Three protons and six neutrons in the 0g9/2 shell with an attraction in J = 8 pairs alone: bounds on the lowest I = 17/2, T = 3/2 level

Three protons and six neutrons occupy one j = 9/2 orbit, a finite basis of 20 states. In MeV,
H = −n₈,
where n_J counts the pairs of angular momentum J = 0, …, 9 (isospin 1 for even J, 0 for odd). The lowest level thus has as many J = 8 pairs as its quantum numbers permit. Bound E, the lowest of the 98 levels with total spin I = 17/2 and isospin T = 3/2.

Bounds are rounded outwards (lower ones down, upper ones up), and the certificate's collected terms down. Gaps and percentages come from the printed numbers.

⟨H⟩ depends only on the mean n_J ≥ 0, so minimizing it under any conditions that every state obeys bounds E from below. There are 9·8/2 = 36 pairs, so E ≥ 36·(−1) = −36. Written as a sum over pairs, T² fixes Y = n₀ + n₂ + n₄ + n₆ + n₈ at T(T + 1)/2 + 3·9·7/8 = 51/2. Likewise I² fixes X = 2 n₁ + 6 n₂ + 12 n₃ + 20 n₄ + 30 n₅ + 42 n₆ + 56 n₇ + 72 n₈ + 90 n₉ at I(I + 1) + 9·7·j(j + 1) = 323/4 + 6237/4 = 1640. These sum rules give −22.49, at n₀ = 217/72, n₁ = 21/2 and n₈ ≈ 22.49.

The square of the rank-k multipole operator (k = 2, …, 9) can't be negative. Recoupled into pairs, it is G_k = 9 + 2 Σ R_k(J) n_J ≥ 0, with R_k(J) = −10(−1)^J{9/2 9/2 J; 9/2 9/2 k} (a 6j symbol). The isovector one (k ≥ 1) is G′_k = 27 + 2 (Σ_(J even) − 3 Σ_(J odd)) R_k(J) n_J ≥ 0. The SO(5) quasi-spin Casimir gives n₀ = [(9 − v)(17 − v)/4 + t(t + 1) − 15/4]/10 at seniority v and reduced isospin t. State counting allows (v, t) = (3, 3/2), (3, 1/2), (5, 5/2), (5, 3/2) and (5, 1/2), with n₀ = 21/10, 9/5, 17/10, 6/5 and 9/10, and two more, down to 1/5, so 1/5 ≤ n₀ ≤ 21/10.

Of these 19 inequalities the minimum violates six. Each step imposes the violated one that raises the bound most. Only the closest runners-up are named, and bounds come from the unrounded minima.
1. G₃ = 9 − (6006 n₀ + 4550 n₁ + 2093 n₂ − 555 n₃ − 2429 n₄ − 2709 n₅ − 1120 n₆ + 1568 n₇ + 2940 n₈ − 1764 n₉)/3003 is −35.0 there. Imposing G₃ ≥ 0 gives E ≥ −18.55, at n₃ ≈ 8.290, n₄ ≈ 6.957, n₅ ≈ 2.210 and n₈ ≈ 18.543. In its place, G′₉ (which was −31) would give −20.98, G′₂ (which was −31) would give −21.28 and G₅ (which was −16) would give −21.57.
2. G₄ = 9 + (2574 n₀ + 1534 n₁ + 39 n₂ − 1041 n₃ − 1051 n₄ − 51 n₅ + 984 n₆ + 664 n₇ − 1116 n₈ + 324 n₉)/1287 is −19.6 there. Imposing G₄ ≥ 0 gives E ≥ −16.03, at n₀ ≈ 3.37, n₄ ≈ 3.86, n₅ = 21/2, n₆ ≈ 2.24 and n₈ ≈ 16.02. In its place, G′₈ (which was −6.6) would give −18.26 and n₀ ≥ 1/5 would give −18.44.
3. G₅ = 9 − (858 n₀ + 338 n₁ − 247 n₂ − 387 n₃ − 17 n₄ + 339 n₅ + 104 n₆ − 376 n₇ + 204 n₈ − 36 n₉)/429 is −14 there. Imposing G₅ ≥ 0 gives E ≥ −14.86, at n₁ ≈ 0.932, n₂ ≈ 2.58, n₃ ≈ 4.04, n₅ ≈ 5.53, n₆ ≈ 8.07 and n₈ ≈ 14.85. In its place, G′₇ (which was −11) would give −15.55.
4. G₆ = 9 + (858 n₀ + 130 n₁ − 416 n₂ − 160 n₃ + 328 n₄ + 104 n₅ − 365 n₆ + 247 n₇ − 75 n₈ + 9 n₉)/429 is −2.85 there. Imposing G₆ ≥ 0 gives E ≥ −14.78, at n₀ ≈ 1.318, n₂ ≈ 0.3521, n₃ ≈ 6.430, n₄ ≈ 0.2501, n₅ ≈ 4.070, n₆ ≈ 8.805 and n₈ ≈ 14.775. In its place, n₀ ≥ 1/5 would give −14.85.
5. G′₃ = 27 − (6006 n₀ − 13650 n₁ + 2093 n₂ + 1665 n₃ − 2429 n₄ + 8127 n₅ − 1120 n₆ − 4704 n₇ + 2940 n₈ + 5292 n₉)/3003 is −1.44 there. Imposing G′₃ ≥ 0 gives E ≥ −14.78, at n₀ ≈ 1.21, n₁ ≈ 0.182, n₂ ≈ 0.306, n₃ ≈ 6.32, n₄ ≈ 0.385, n₅ ≈ 4.00, n₆ ≈ 8.82 and n₈ ≈ 14.77.
Now all 19 hold. For a certificate, subtract the conditions with rounded multipliers, collect terms, and give all 36 pairs the lowest coefficient:
H ≥ H − 0.2335 G₃ − 0.2424 G₄ − 0.1195 G₅ − 0.02689 G₆ − 0.0006058 G′₃ − 0.002011 (Y − 51/2) + 0.009275 (X − 1640)
≥ −20.7767 + 0.1666 n₀ + 0.1666 n₁ + 0.1667 n₂ + 0.1667 n₃ + 0.1667 n₄ + 0.1667 n₅ + 0.1667 n₆ + 0.3950 n₇ + 0.1667 n₈ + 0.6270 n₉
≥ −20.7767 + 36·0.1666 ≥ −14.78.
Leaving out one group at a time, the linear program falls to −19.21 without the odd-rank G_k, to −18.21 without the even-rank G_k and by just 0.0009 (before rounding) without the G′_k, and can spare seniority.

Trial states in this sector bound E from above. One of greatest G₂, with n_J ≈ 1.11, 0.95, 4.45, 1.52, 5.15, 1.37, 5.25, 1.68, 9.54, 4.98, gives E ≤ −9.53. The best I = 17/2, T = 3/2 vector in 679 determinants (0.1 s), with n_J ≈ 0.45, 1.12, 1.95, 2.46, 4.01, 3.03, 7.12, 2.53, 11.97, 1.36, gives E ≤ −11.97. The best vector's excess of 2.81 MeV over −14.78 comes from the certificate's terms (multiplier times value in the unrounded state), led by 0.2424·2.60 for G₄ (22%), 0.4604·1.36 for n₉ (22%), 0.2284·2.53 for n₇ (21%), 0.2335·1.90 for G₃ (16%) and 0.1195·3.25 for G₅ (14%).

For O of the form a†a†a† (T1) or a†a†a (T2), the three-body terms of O†O + OO† ≥ 0 cancel, which leaves 49 matrix conditions on the n_J, of size ≤ 10. Step 5 violates 28, above all T2 at rank 5/2 and isospin 1/2. That one implies −23 n₀ + 91 n₁ + 38 n₂ − 4 n₃ + 25 n₄ − 10 n₅ + 9 n₆ + 65 n₇ − 25 n₈ + 5 n₉ ≥ 0, where step 5 has −345, and this cut alone gives −14.42. With all 49, a minimum (uncertified) has n_J ≈ 0.20, 1.52, 1.22, 3.14, 3.61, 2.94, 7.58, 2.24, 12.89, 0.66.
conditions | E ≥ | gap | time
sum rules | −22.49 | 450% | <1 ms
linear program | −14.78 | 120% | 2 ms
+ T1 | −14.11 | 91% | 30 ms
+ T2 | −12.90 | 40% | 70 ms
Gaps to the upper bound are shares of the 2.34 MeV of binding below −9.63, the mean energy of all T = 3/2 states. So −12.90 ≤ E ≤ −11.97 MeV, with the lower bound from the T2 row, whose own certificate isn't printed.

Nearby spins have these numbers of levels, two lower bounds and upper bound.
I | levels | linear program | + T1, T2 | E ≤
9/2 | 95 | −14.26 | −12.75 | −11.38
11/2 | 101 | −14.36 | −12.78 | −11.58
13/2 | 104 | −14.48 | −12.81 | −11.60
15/2 | 103 | −14.62 | −12.85 | −12.14
17/2 | 98 | −14.78 | −12.90 | −11.97
19/2 | 88 | −14.91 | −12.95 | −11.96
21/2 | 80 | −15.01 | −13.01 | −11.98
23/2 | 67 | −15.11 | −13.07 | −11.77
A further trial vector, of unrestricted spin, puts the lowest T = 3/2 level at or below −13.87. Run on all 23 possible spins, listed or not, the linear program excludes none. Adding T1 and T2 leaves I = 43/2 or 45/2, the least bound among the rest being −13.84 at I = 41/2.